Extinction rate of a population with double branching and pair annihilation

Each site of an infinite chain is empty (0) or holds a particle (1). Strings of adjacent sites change as follows:
1 → 0 at rate 1
010 → 111 at rate 2
11 → 00 at rate 1
Bound the gap α above the empty state: the supremum of the rates at which the mean particle number decays exponentially from every finite start.

Bounds are rounded outwards (lower ones down, upper ones up). The percentage width comes from the printed bounds.

Let [w] count the occurrences of a pattern w, with * for any site, and let a prime denote the expected rate of change. Empty sites can be eliminated, as in [10] = [1] − [11]. Then
[1]′ = 3[1] − 10[11] + 4[111]
[11]′ = 4[1] − 11[11] + 4[1*1] − 2[111] − 2[1*11] − 2[11*1] + 4[1111]
[111]′ = 2[1] − 4[11] + 4[1*1] − 7[111] − 2[1111] − 4[11*11] + 4[11111]

Lower bounds. These equations need not close. It is enough to find a combination F, at least a multiple of the particle number, with F′ ≤ −γF in every finite configuration; then α ≥ γ.
- F = [1] has F′ = 3[1] − 10[11] + 4[111]. On the configurations 1, 11, 101, 111, 1001, 1011, 1101, 1111, −F′/F is −3.00, 2.00, −3.00, 2.33, −3.00, 0.33, 0.33, 2.50. In general −F′ + 3F = 6[11] + 4[011] ≥ 0, which does not show decay.
- F = 30[1] − 19[11] = 11[1] + 19[01] has F′ = 14[1] − 91[11] − 76[1*1] + 158[111] + 38[1*11] + 38[11*1] − 76[1111]. On the configurations 1, 11, 101, 111, 1001, 1011, 1101, 1111, −F′/F is −0.47, 1.54, 0.80, 1.12, −0.47, 1.23, 1.23, 0.84. In general −F′ + 0.47F = 0.1[1] + 0.07[11] + 44[011] + 38[101] + 38[0011] + 38[0101] ≥ 0, which does not show decay.
- F = 50[1] − 58[11] + 29[111] = 21[1] + 29[010] has F′ = −24[1] + 22[11] − 116[1*1] + 113[111] + 116[1*11] + 116[11*1] − 290[1111] − 116[11*11] + 116[11111]. On the configurations 1, 11, 101, 111, 1001, 1011, 1101, 1111, −F′/F is 0.48, 0.62, 1.64, 0.49, 0.48, 0.54, 0.54, 1.12. In general −F′ − 0.48F = 0.38[11] + 5.46[0110] + 52.54[1111] + 116[01010] ≥ 0, so α ≥ 0.48.

Upper bounds. Ending the process once its particles span more than 3 sites only speeds the decay. The shapes 1, 11, 101, 111 then have the generator G = [[−3,0,0,2], [2,−3,0,0], [2,0,−6,0], [2,2,1,−5]]. The vector f = (21, 20, 8, 22) has −Gf = (19, 18, 6, 20) ≤ 0.910f, so α ≤ 0.910. Widths 2, 4, 6, 9, 12 with f optimized give 3.00, 0.735, 0.670, 0.6498, 0.64745 (the last in 4 s).

An F with F′ ≥ −γF likewise gives α ≤ γ. Linear programs over the patterns up to each length, verified in integers, give:
length | α ≥ | α ≤ | seconds
1 | fails (≈ −3.0) | 3.00 | 0.2
2 | fails (≈ −0.46) | 1.60 | 0.2
3 | 0.485 | 1.25 | 0.2
4 | 0.576 | 0.936 | 0.2
5 | 0.6379 | 0.773 | 0.3
6 | 0.6443 | 0.702 | 0.6
8 | 0.64700 | 0.658 | 14

So 0.64700 ≤ α ≤ 0.64745, a width of 0.070% of the upper bound. Of the lengths tried, 3 is the first to prove exponential extinction.